A one-dimensional cluster A₂BC with contact forces

The real line holds two bosons A of mass 2, one particle B of mass 9 and one particle C of mass 2. H = Σpᵢ²/2mᵢ + Σgᵢⱼδ(xᵢ − xⱼ) over six pairs (ħ = 1), where g(AA) = −1, g(AB) = −1, g(AC) = −2 and g(BC) = −4. Is A₂BC stable, and where is the bottom E of its spectrum?

Decimal bounds, including those on the margin of stability, are rounded outwards (lower ones down, upper ones up). Percentages come from the printed bounds.

A pair of reduced mass μ has the cusp exp(−κ|x|), with κ = −μg: κ(AA) = 1 × 1 = 1, κ(AB) = 1 × 18/11 = 18/11, κ(AC) = 2 × 1 = 2 and κ(BC) = 4 × 18/11 = 72/11. So A₂ is bound at −½ × 1 × 1 = −1/2, AB is bound at −½ × 18/11 × 1 = −9/11, AC is bound at −½ × 2 × 2 = −2 and BC is bound at −½ × 72/11 × 4 = −144/11.

Hall–Post: the internal kinetic energy is the sum of the pairs' relative ones with weights (mᵢ + mⱼ)/15, and each weight divides that pair's energy. That gives E ≥ −(1/2)/(4/15) − 2 × (9/11)/(11/15) − 2 × 2/(4/15) − (144/11)/(11/15) = −35775/968 ≥ −36.9577.

Barta: E is at least the least Hψ/ψ of any positive ψ. The product ψ of the six cusps cancels every δ, and decays in each gap at the rate a = Σκ of the pairs spanning it. With vᵢ = −∂ᵢ ln ψ/mᵢ, the six orderings up to reflection have
ordering | a | v | Hψ/ψ = −Σ½mv² | probability, rounded to sum to 1
AABC | 51/11, 80/11, 116/11 | −51/22, −29/22, −4/11, 58/11 | −2601/484 − 841/484 − 72/121 − 3364/121 = −8593/242 | 0.1919
AACB | 51/11, 80/11, 108/11 | −51/22, −29/22, −14/11, 12/11 | −2601/484 − 841/484 − 196/121 − 648/121 = −3409/242 | 0.2062
ABAC | 51/11, 123/11, 116/11 | −51/22, −8/11, 7/22, 58/11 | −2601/484 − 288/121 − 49/484 − 3364/121 = −8629/242 | 0.1248
ABCA | 51/11, 123/11, 51/11 | −51/22, −8/11, 36/11, 51/22 | −2601/484 − 288/121 − 1296/121 − 2601/484 = −5769/242 | 0.2840
ACAB | 51/11, 123/11, 108/11 | −51/22, −36/11, 15/22, 12/11 | −2601/484 − 1296/121 − 225/484 − 648/121 = −5301/242 | 0.1341
BAAC | 108/11, 123/11, 116/11 | −12/11, −15/22, 7/22, 58/11 | −648/121 − 225/484 − 49/484 − 3364/121 = −8161/242 | 0.0590
The least value, in ABAC, proves E ≥ −8629/242 ≥ −35.6571. The probabilities go as 1/Πa, and averaging with their unrounded values gives E ≤ −25.8671.

The v need not be a gradient. Squaring ∂ᵢ + mᵢvᵢ proves E ≥ −max Σ½mv² whenever the separation speeds of two neighbours, before and after their exchange, add up to at least −2g: 2 for AA, 2 for AB, 4 for AC and 8 for BC. The optimum rounds to this, with v reversed and negated in mirror images.
ordering | v | Σ½mv²
AABC | −2.32, −1.32, −0.17, 4.42 | 26.79125
AACB | −2.97, −1.97, −1.89, 1.52 | 26.6707
ABAC | −2.07, −0.61, 0.24, 4.56 | 26.81055
ABCA | −2.33, −0.82, 3.18, 2.86 | 26.7467
ACAB | −3.06, −3.19, 0.73, 1.22 | 26.7704
BAAC | −1.03, −0.49, 0.51, 4.64 | 26.80385
In ABCA, for instance, AB has 1.51 + 0.49 = 2 with BACA, BC has 4 + 4 = 8 with ACBA and CA has −0.32 + 4.32 = 4 with ABAC. Hence E ≥ −26.81055.

For an upper bound, let the rate in a gap depend freely on the two groups that it separates: a = 5 for A–ABC, 11.1 for B–A₂C, 9.6 for C–A₂B, 8 for A₂–BC and 11.4 for AB–AC.
ordering | probability, rounded to sum to 1 | v | Σ½mv² | contacts Σga
AABC | 0.2067 | −2.5, −1.5, −8/45, 4.8 | 31.68 | −5 − 8 − 38.4 = −51.4
AACB | 0.1788 | −2.5, −1.5, −1.55, 37/30 | 17.75 | −5 − 16 − 44.4 = −65.4
ABAC | 0.1451 | −2.5, −32/45, 0.9, 4.8 | 32.38 | −5 − 11.4 − 19.2 = −35.6
ABCA | 0.2786 | −2.5, −32/45, 3.2, 2.5 | 25.02 | −5 − 45.6 − 10 = −60.6
ACAB | 0.1255 | −2.5, −3.2, 0.15, 37/30 | 23.36 | −10 − 22.8 − 11.1 = −43.9
BAAC | 0.0653 | −37/30, −0.15, 0.9, 4.8 | 30.72 | −11.1 − 11.4 − 19.2 = −41.7
The unrounded entries give E ≤ −26.2720, and sums of 3, 8 and 24 such functions, with identical particles told apart and then symmetrized, give −26.3594, −26.4349 and −26.4478 (1.3 s).

Against E ≤ −26.4478, relative gaps are 40% for Hall–Post, 35% for Barta and 1.2% for the unrounded v, whose bound is −26.7636 (20 ms). Uncertified, the optimum's multipliers (and the trial state) give probability 0.271 (0.279) to ABCA, 0.224 (0.214) to AABC and 0.144 (0.165) to AACB, the trial state's three likeliest orderings, while ⟨δ⟩ is 2.68 (2.70) for AA, 3.60 (3.73) for AB, 3.68 (3.54) for AC and 7.23 (7.15) for BC.

The same bound on the fragments gives thresholds of at least −18.6954 for A + ABC, −299/22 for A₂ + BC, at least −5.7456 for B + A₂C, at least −2.8572 for C + A₂B and −31/11 for AB + AC. So A₂BC is stable, by at least 7.7524, or about 29% of |E|.